Sharing the kinetic energy among the terms of the potential −4/r^(3/2) + 0.25r + r⁴ in four dimensions

In the continuum in four dimensions, H = −∇² + V(r) (ħ = 1, mass ½), with V(r) = −4/r^(3/2) + 0.25r + r⁴. Bound the lowest level E for ℓ = 0, ℓ = 2 and ℓ = 4 by splitting H into three one-term problems. Errors, in brackets, are relative to the kinetic energy.

Bounds are rounded outwards (lower ones down, upper ones up), and the scaled levels ε are rounded down. Errors come from the printed numbers.

Give each term a share x of T = −∇². The lowest level of a sum is at least the sum of the lowest levels, which by scaling are 256ε/x³ for −4/r^(3/2), 0.25^(2/3) x^(1/3) ε for 0.25r and x^(2/3) ε for r⁴. Each ε is the level for coefficients of unit size. It depends on λ, where the centrifugal term is (λ² − ¼)/r². Validated node counts bound ε from below. The best shares make ⟨T⟩ equal in the pieces' own ground states. Next, λ²/r² can have its own shares y, so that a piece's kinetic part is proportional to x(−d²/dr² − 1/(4r²)) + yλ²/r², and its own λ is λ√(y/x). The best y make the pieces agree on ⟨1/r²⟩ too. Moments are uncertified, as is a piece's slack, which is its energy in the true state minus its lowest level. Errors are measured from the middle of the true level's interval.

For ℓ = 0, λ = 1, and the true level has −4.047 < E < −4.046, ⟨T⟩ ≈ 15.9 and ⟨1/r²⟩ ≈ 11.6. With ε = −0.0178006, 2.87209 and 5.39422, equal shares give −123.0 + 0.8 + 2.6, or E ≥ −120 (729%), and ⟨T⟩ ≈ 1110, 0.790 and 5.19. Shares 0.98136, 0.00414 and 0.0145 give −4.822 + 0.183 + 0.321, or E ≥ −4.32 (1.7%), with ⟨T⟩ ≈ 14.7, 14.7 and 14.7, and ⟨1/r²⟩ ≈ 11.0, 7.83 and 6.80. With both kinds of share:
term | x | y | own λ | ε | level | ⟨1/r²⟩ | share of slack
−4/r^(3/2) | 0.913 | 0.99109 | 1.0419 | −0.014794 | −4.976 | 11.4 | 28%
0.25r | 0.011 | 0.00181 | 0.40564 | 2.23078 | 0.197 | 11.4 | 3%
r⁴ | 0.076 | 0.0071 | 0.30565 | 3.21619 | 0.577 | 11.4 | 69%
This sums to E ≥ −4.21 (1.0%), so y removes 40% of the error. The radial function exp(−½r/b) has ⟨H⟩ ≈ 0.25/b² − 0.886227/b^(3/2) + b + 840b⁴. At b = 0.131 that is 14.568 − 18.691 + 0.131 + 0.247, so E ≤ −3.74 (1.9%). The radial function exp(−½(r/b)^0.8) has ⟨H⟩ ≈ 0.0775449/b² − 0.375226/b^(3/2) + 1.92564b + 15120b⁴. At b = 0.0691 that is 16.240 − 20.657 + 0.133 + 0.345, so E ≤ −3.93 (0.73%).

For ℓ = 2, λ = 3, and the true level has 10.0896 < E < 10.0897, ⟨T⟩ ≈ 9.56 and ⟨1/r²⟩ ≈ 0.798. With ε = −0.0000746152, 4.65816 and 12.8431, equal shares give −0.516 + 1.282 + 6.174, or E ≥ 6.94 (33%), and ⟨T⟩ ≈ 4.64, 1.28 and 12.3. Shares 0.278, 0.0162 and 0.7058 give −0.8891 + 0.4677 + 10.1810, or E ≥ 9.75 (3.6%), with ⟨T⟩ ≈ 9.59, 9.62 and 9.62, and ⟨1/r²⟩ ≈ 0.956, 0.828 and 0.764. With both kinds of share:
term | x | y | own λ | ε | level | ⟨1/r²⟩
−4/r^(3/2) | 0.041 | 0.328 | 8.4853 | −0.000000221389 | −0.8223 | 0.803
0.25r | 0.013 | 0.0174 | 3.4708 | 5.02837 | 0.4692 | 0.798
r⁴ | 0.946 | 0.6546 | 2.4955 | 10.8249 | 10.4316 | 0.799
This sums to E ≥ 10.078 (0.12%), so y removes 97% of the error. The radial function r² exp(−½(r/b)^2.1) has ⟨H⟩ ≈ 4.50422/b² − 1.84292/b^(3/2) + 0.457444b + 15.6398b⁴. At b = 0.687 that is 9.5435 − 3.2365 + 0.3143 + 3.4838, so E ≤ 10.106 (0.17%).

For ℓ = 4, λ = 5, and the true level has 19.71453 < E < 19.71454, ⟨T⟩ ≈ 15.1 and ⟨1/r²⟩ ≈ 0.492. With ε = −0.00000449113, 6.14867 and 21.59, equal shares give −0.03 + 1.69 + 10.38, or E ≥ 12.0 (51%), and ⟨T⟩ ≈ 0.279, 1.69 and 20.8. Shares 0.123, 0.0125 and 0.8645 give −0.618 + 0.566 + 19.593, or E ≥ 19.54 (1.2%), with ⟨T⟩ ≈ 15.1, 15.1 and 15.1, and ⟨1/r²⟩ ≈ 0.563, 0.514 and 0.487. With both kinds of share:
term | x | y | own λ | ε | level | ⟨1/r²⟩
−4/r^(3/2) | 0.014 | 0.138 | 15.698 | −0.00000000616789 | −0.57543 | 0.489
0.25r | 0.0082 | 0.0136 | 6.4392 | 7.11649 | 0.56950 | 0.492
r⁴ | 0.9778 | 0.8484 | 4.6574 | 20.0149 | 19.71757 | 0.493
This sums to E ≥ 19.7116 (0.019%), so y removes 98% of the error. The radial function r⁴ exp(−½(r/b)^2.3) has ⟨H⟩ ≈ 8.67612/b² − 1.52275/b^(3/2) + 0.50075b + 19.8331b⁴. At b = 0.759 that is 15.06059 − 2.30285 + 0.38007 + 6.58200, so E ≤ 19.7199 (0.036%).